First hole band in a continuum model of twisted bilayer WSe₂ at 4.5°

Take a moiré period of 4.2 nm and a mass of 0.43 mₑ, rounded so that a wave p = (h, j), in reciprocal vectors 60° apart, costs 264|p|² = 264(h² + hj + j²) meV. Summing over g = (1, 0), (−1, 1), (0, −1), and with illustrative couplings, one valley's holes see −22 Σ cos(g·r + 145°) in layer 1 and −22 Σ cos(g·r − 145°) in layer 2. Tunnelling out of layer 2 multiplies by −18 Σ exp(iq·r), over q = (−1/3, −1/3), (2/3, −1/3), (−1/3, 2/3). Bloch vector k has p = k + G + K in layer 1 and k + G − K in layer 2, with K = (1/3, 1/3). G is any reciprocal vector. With bands E₁(k) ≤ E₂(k) ≤ …, bound the first one's width W and the gap Δ = min E₂ − max E₁, and test whether the band is topological.

Bounds not marked as approximate are rounded outwards (lower ones down, upper ones up), scaled squared distances up and margins down. Percentages and bounds on W and Δ come from the printed numbers.

The potential is at least −59.9 and the tunnelling at most 54 in norm, so H ≥ 264|p|² − 113.9. Using that on the waves beyond a cutoff, in the Schur complement, gives a lower matrix to set against Ritz's. At Γ and ±K, combine each wave with its turns by 120°, which takes (1, 0) to (−1, 1), and by 240°, weighted by 1, ωᵐ and ω²ᵐ, with ω = exp(2πi/3). H conserves this rotation index m, and the waves with |p|² ≤ 1/3 give these small matrices:

k | m | layer: diagonal entry | size of coupling | lowest level ≤ | with more waves
Γ | 0 | 1: 88 − 22 cos 145° ≈ 106.02; 2: 88 − 22 cos 145° ≈ 106.02 | 36 | 70.1 | [69.5, 69.6]
Γ | 1 | 1: 88 − 22 cos 265° ≈ 89.92; 2: 88 − 22 cos 265° ≈ 89.92 | 18 | 72.0 | [70.0, 70.1]
Γ | 2 | 1: 88 − 22 cos 25° ≈ 68.06; 2: 88 − 22 cos 25° ≈ 68.06 | 18 | 50.1 | [49.6, 49.7]
K | 0 | 1: 88 − 22 cos 145° ≈ 106.02; 2: 0 | 18√3 | −8.4 | [−10.4, −10.3]
K | 1 | 1: 88 − 22 cos 25° ≈ 68.06 | – | 68.1 | [63.3, 63.4]
K | 2 | 1: 88 − 22 cos 265° ≈ 89.92 | – | 90.0 | [85.8, 85.9]

Inversion with the layers swapped gives −K the levels of K, with the same m. In the whole zone |k| ≤ 1/√3, and one lower matrix serves for all levels below 71 if the omitted waves lie higher:

waves | omitted waves at least | upper − lower for E₁ and E₂ at the corners
24 | 264(√(13/3) − 1/√3)² − 113.9 ≈ 484 | up to about 0.17
42 | 264(√(19/3) − 1/√3)² − 113.9 ≈ 879 | up to about 0.0016

The symmetry k → −k, the rotations and a mirror with complex conjugation leave 1/12 of the zone, a triangle with corners Γ = (0, 0), M = (1/2, 0) and K = (1/3, 1/3). Cut it into cells, and let μ ≤ E₁ be the lower matrix's least eigenvalue. For any point c, μ − 264|k − c|² is concave in k, so its least value at the corners bounds the whole cell. With rounded entries, four triangles give E₁ ≥ −11.0:

corners | μ there | c | 264 × squared distance to c | least difference
Γ, M, (1/6, 1/6) | 49.6, 1.1, 8.9 | (0.39, 0.05) | 46.0, 2.5, 9.9 | −1.4
(1/6, 1/6), (1/3, 1/12), K | 8.9, 2.4, −10.4 | (0.33, 0.31) | 18.7, 13.4, 0.2 | −11.0
(1/3, 1/12), (5/12, 1/6), K | 2.4, −6.0, −10.4 | (0.33, 0.31) | 13.4, 4.2, 0.2 | −11.0
(1/3, 1/12), M, (5/12, 1/6) | 2.4, 1.1, −6.0 | (5/12, 1/6) | 5.5, 5.5, 0 | −6.0

From above, freeze each cell's lowest state at its centre. Its energy is convex in k, so the corners prove E₁ ≤ 60.4:

corners | frozen state's energy there
Γ, (1/4, 0), (1/12, 1/12) | 60.4, 19.8, 33.6
(1/12, 1/12), (1/4, 0), (1/6, 1/6) | 32.6, 20.6, 10.4
(1/6, 1/6), M, K | 9.9, 8.0, −8.5
(1/4, 0), M, (1/6, 1/6) | 18.7, 3.3, 13.2

E₂ is bounded from below like E₁, after adding to the lower matrix a large multiple of the projector on the centre's lowest state, which has rank one. Conversely, E₁ ≤ −10.3178 at K, E₁ ≥ 49.6142 at Γ and E₂ ≤ 27.1981 at M, so Δ ≤ −22.4161 and W ≥ 59.9320. The slack is the distance to that, as a share of it. Now bisect the worst cell repeatedly, each half keeping its parent's bound if that is better. Here the corner values and distances aren't rounded.

triangles, at most | min E₁ ≥ | max E₁ ≤ | min E₂ ≥ | W ≤ | slack | time
4 | −10.6 | 60.4 | 21.7 | 71.0 | 18% | 0.1 s
16 | −10.3195 | 49.6206 | 27.1280 | 59.9401 | 0.014% | 0.7 s

So 59.9320 ≤ W ≤ 59.9401 and −22.4926 ≤ Δ ≤ −22.4161 meV. The bands overlap in energy, so these bounds don't show that band 1 is separate, or decide its Chern number.

As the phase varies from its 145°, these are the lowest state's m and the least margin by which it lies below the next:

phase | Γ | K | −K
10° | 0, by 49 | 0, by 92 | 0, by 92
40° | 0, by 34 | 0, by 95 | 0, by 95
70° | 0, by 13 | 0, by 83 | 0, by 83
100° | 2, by 5.8 | 0, by 74 | 0, by 74
130° | 2, by 17 | 0, by 72 | 0, by 72
160° | 2, by 12 | 0, by 76 | 0, by 76

So bands 1 and 2 touch at Γ between 70 and 100°.